The third electron miniband of a nonpolar ZnO/MgZnO superlattice with six layers in 10.9 nm

At zero in-plane momentum, an electron's envelope u(z) has H = −(d/dz) p (d/dz) + V, with p = (38.1/m) meV nm² for a relative mass m. These model layers repeat without end:

layer | material | d (nm) | V (meV) | m
1 | Mg0.3Zn0.7O | 1.2 | 420 | 0.3
2 | ZnO | 2.5 | 0 | 0.24
3 | Mg0.3Zn0.7O | 0.5 | 420 | 0.3
4 | ZnO | 3 | 0 | 0.24
5 | Mg0.3Zn0.7O | 1.2 | 420 | 0.3
6 | ZnO | 2.5 | 0 | 0.24

Enclose miniband 3 for all Bloch vectors, in meV.

All bounds are rounded outwards (lower ones down, upper ones up). Widths, gaps and percentages come from the printed bounds.

A free (Neumann) cut lets u jump, so it can only lower the levels. A hard (Dirichlet) one forces u = 0, and can only raise them. Neither leaves any dependence on the Bloch vector. Cutting all six interfaces leaves boxes with levels V + p(jπ/d)², from j = 0 if free and j = 1 if hard. Here p ≈ 127.0, 158.75, 127.0, 158.75, 127.0, 158.75 and pπ²/d² ≈ 870.4, 250.7, 5014, 174.1, 870.4, 250.7. Rounded outwards, the free levels start 0, 0, 0, 174 and the hard ones 175, 251, 251, 697.

Cutting through the middles of layers 1, 3 and 5 leaves three wells.

between layers | lowest free levels ≥ | lowest hard levels ≤
1 and 3 | 69.7, 313.5 | 140.7, 564.8
3 and 5 | 56.3, 249.8 | 106.4, 426.7
5 and 1 | 86.3, 326.7 | 121.5, 487.2

Sorted, these put miniband 3 in [86.3, 140.7] and miniband 4 above 249.8, which proves a gap between them.

Each level is certified by a count. A layer's solution with end values u and w gives ⟨H − E⟩ = a(u² + w²) − 2buw, where q = √(|E − V|/p), a = pq cot qd and b = pq/sin qd (hyperbolic if E < V). Adding these forms gives an exact Schur complement, a cyclic matrix in which neighbouring interfaces couple by −b (the last by +b if u is antiperiodic). So the levels below E number Σ ⌊qd/π⌋, over layers with E > V, plus that matrix's negative pivots (Wittrick–Williams).

By Floquet theory the bottom of miniband 3 is the third periodic level. At E = 114.2, with p and q unrounded in the later columns:

layer | E − V | q | qd | a | b
1 | −305.8 | 1.5517 | 1.862 | 206.817 | 62.744
2 | 114.2 | 0.8482 | 2.120 | −82.477 | 157.898
3 | −305.8 | 1.5517 | 0.776 | 303.032 | 230.199
4 | 114.2 | 0.8482 | 2.544 | −198.030 | 239.469
5 | −305.8 | 1.5517 | 1.862 | 206.817 | 62.744
6 | 114.2 | 0.8482 | 2.120 | −82.477 | 157.898

From the interface before layer 1, the diagonal is 124.340, 124.340, 220.555, 105.002, 8.787, 124.340 and the corner entry −157.898. These rounded entries have pivots 124, 92.7, −48.5, 1199, −39.1, 0.50, of the same signs as the exact ones, so the count is 0 + 2 = 2 and the bottom is above 114.2.

The top of miniband 3 is the third antiperiodic level. At E = 123.6:

layer | E − V | q | qd | a | b
1 | −296.4 | 1.5277 | 1.833 | 204.1985 | 63.6728
2 | 123.6 | 0.8824 | 2.206 | −103.2383 | 174.0105
3 | −296.4 | 1.5277 | 0.764 | 301.5793 | 230.8837
4 | 123.6 | 0.8824 | 2.647 | −259.8118 | 295.1672
5 | −296.4 | 1.5277 | 1.833 | 204.1985 | 63.6728
6 | 123.6 | 0.8824 | 2.206 | −103.2383 | 174.0105

From the interface before layer 1, the diagonal is 100.9602, 100.9602, 198.3410, 41.7675, −55.6133, 100.9602 and the corner entry 174.0105. These rounded entries have pivots 101, 60.8, −300, 220, −452, −0.10, of the same signs as the exact ones, so the count is 0 + 3 = 3 and the top is below 123.6.

Bisecting on the same count gives the levels for each choice of cut:

cut at | bottom ≥ | top ≤ | excess over the last row's width | time
every interface | 0 | 251 | 2573% | –
every barrier | 86.3 | 140.7 | 479% | 1.0 s
middle of layer 1 only | 109.3 | 124.3 | 60% | 0.2 s on average
middle of layer 2 only | 112 | 276 | 1647% | –
middle of layer 3 only | 104.5 | 132.0 | 193% | –
middle of layer 4 only | 104 | 285 | 1828% | –
middle of layer 5 only | 113.83 | 123.66 | 4.7% | –
middle of layer 6 only | 104 | 285 | 1828% | –
no cut | 114.21 | 123.60 | – | 0.2 s

The free cut in layer 3 loses about 9.7 at the bottom. Adding γu² just after it and subtracting γu² just before it changes nothing in the uncut crystal, but makes the bound 110.47 at γ = −210, 114.21 at γ = −430 and 110.40 at γ = −860 meV nm. These γ are chosen from the uncut crystal's edge state, as about half, once and twice its p(du/dz)/u ≈ −429 there.

With no cut, the bottom is also at most 114.22 and the top at least 123.59, so the width lies in [9.37, 9.39]. Miniband 2 ends in [103.51, 103.52], so the gap below lies in [10.69, 10.71]. Miniband 4 starts in [285.38, 285.39], so the gap above lies in [161.78, 161.80].